Spin-polarized electrons in the n = 0 Landau level at ν = 2/7 with Thomas–Fermi repulsion: bounds in the thermodynamic limit

Spin-polarized electrons are restricted to the n = 0 Landau level of the infinite plane, at filling ν = 2/7. In units of the magnetic length ℓ and e²/ℓ, the potential's Fourier transform is 2πf(q)/q with f = q/(1/2 + q), the level's form factor is F(q) exp(−q²/4) with F = 1, and a uniform background cancels the q = 0 term. Bound e, the least energy per particle of a translation-invariant state.

Bounds are rounded outwards (lower ones down, upper ones up). Gaps come from the printed numbers.

A full level has the exchange energy −X, with X = ½∫ f F² exp(−q²/2) dq ≈ 0.33094 (rounded up), and uniform Hartree–Fock has e₀ = −νX ≈ −0.0946. Fourier components b_G of the local filling add Σ b_G² U(G)/(2ν), where U is the direct minus the exchange potential. These periodic states (the crystals are triangular), averaged over translations, bound e from above. Each shows its first shells with |b_G| > 0.002, with U at the unrounded G, and r collects the other shells and the rounding.
Stripes of wave number 1.5, G ≈ 1.50, 3.00, 4.50: e₀ + (7/4)·[2·0.249²·(−0.158) + 2·0.155²·(−0.071) + 2·0.046²·(−0.026) + r] ≤ −0.135, with r ≈ −0.0001.
Electron crystal, G ≈ 1.44, 2.49, 2.88: e₀ + (7/4)·[6·0.170²·(−0.155) + 6·0.060²·(−0.105) + 6·0.036²·(−0.078) + r] ≤ −0.1468, with r ≈ −0.0001.
Two-electron bubbles, G ≈ 1.02, 1.76, 2.04: e₀ + (7/4)·[6·0.163²·(−0.075) + 6·0.029²·(−0.158) + 6·0.004²·(−0.142) + r] ≤ −0.121, with r ≈ −0.0027.
Three-electron bubbles, G ≈ 0.83, 1.44, 1.66: e₀ + (7/4)·[6·0.162²·0.008 + 6·0.024²·(−0.155) + 6·0.009²·(−0.160) + r] ≤ −0.099, with r ≈ −0.0034.

The pair projector on relative angular momentum m has the Fourier transform 4π L_m(q²) exp(−q²/2), with Laguerre's L_m. A positive-definite interaction costs at least its Hartree energy less its self-energy, which for that projector is ν − (−1)^m per particle. Pairs with even m don't occur, so their energies can be changed freely, and the others can be lowered. So add any pair energies w_m with w_m ≤ 0 for odd m and P(q) = f F² + 2q Σ w_m L_m(q²) ≥ 0 for q ≥ 0. Then e ≥ −X − (5/7) Σ_even w_m + (9/7) Σ_odd w_m.
With w₀, …, w₂ = −0.287, −0.032, 0, Σ w_m L_m(x) = −0.319 + 0.032 x, at x = q². An exact root count shows P ≥ 0, with a local minimum of 0.0022 at q ≈ 1.66. So e ≥ −0.33094 + (−5/7)·(−0.287) + (9/7)·(−0.032) ≥ −0.1671.
With w₀, …, w₄ = −0.3208, −0.0479, −0.0113, −0.0024, 0.0001, Σ w_m L_m(x) = −0.3823 + 0.0773 x − 0.0179 x²/2! + 0.002 x³/3! + 0.0001 x⁴/4!, at x = q². An exact root count shows P ≥ 0, with local minima of 0.00060 at q ≈ 1.48 and 0.0055 at q ≈ 2.90. So e ≥ −0.33094 + (−5/7)·(−0.332) + (9/7)·(−0.0503) ≥ −0.1585.

The table gives the best such bound, with w_m to six places, as more m are used, so its rows are separate certificates that can beat the more coarsely rounded working above. It also describes the dual optimum (uncertified): the rings where P = 0, which carry all its structure factor, and its pairs per particle in each channel, which would be 4/7 without correlations.
m ≤ | e ≥ | gap | first rings, q | pairs, m = 1, 3, … | time
0 | −0.3310 | 353% | – | – | 60 ms
2 | −0.1667 | 38% | 1.67 | 0 | 0.2 s
4 | −0.1582 | 22% | 1.48, 2.91 | 0, 0 | 0.1 s
6 | −0.1576 | 21% | 1.46, 2.68, 3.83 | 0, 0, 1.07 | 0.1 s
8 | −0.1576 | 21% | 1.46, 2.68, 3.83 | 0, 0, 1.07, 3.00 | 0.3 s
12 | −0.1575 | 20% | 1.45, 2.56, 3.29 | 0, 0, 1.25, 2.13 | 0.2 s
20 | −0.1574 | 20% | 1.44, 2.31, 2.86 | 0, 0, 1.37, 1.78 | 0.3 s
32 | −0.1574 | 20% | 1.44, 2.28, 2.80 | 0, 0, 1.37, 1.78 | 0.6 s
So −0.1574 ≤ e ≤ −0.1468, with the lower bound from the row m ≤ 20, whose own certificate isn't printed. Gaps are shares of e₀ − (−0.1468) = 0.0522, and include the trial state's error.

Other fillings, with m ≤ 20:
ν | e ≥ | e ≤ | best state tried
1/6 | −0.1049 | −0.1018 | electron crystal
1/4 | −0.1428 | −0.1350 | electron crystal
1/3 | −0.1755 | −0.1609 | electron crystal
2/5 | −0.1984 | −0.1784 | electron crystal
1/2 | −0.2284 | −0.2020 | electron crystal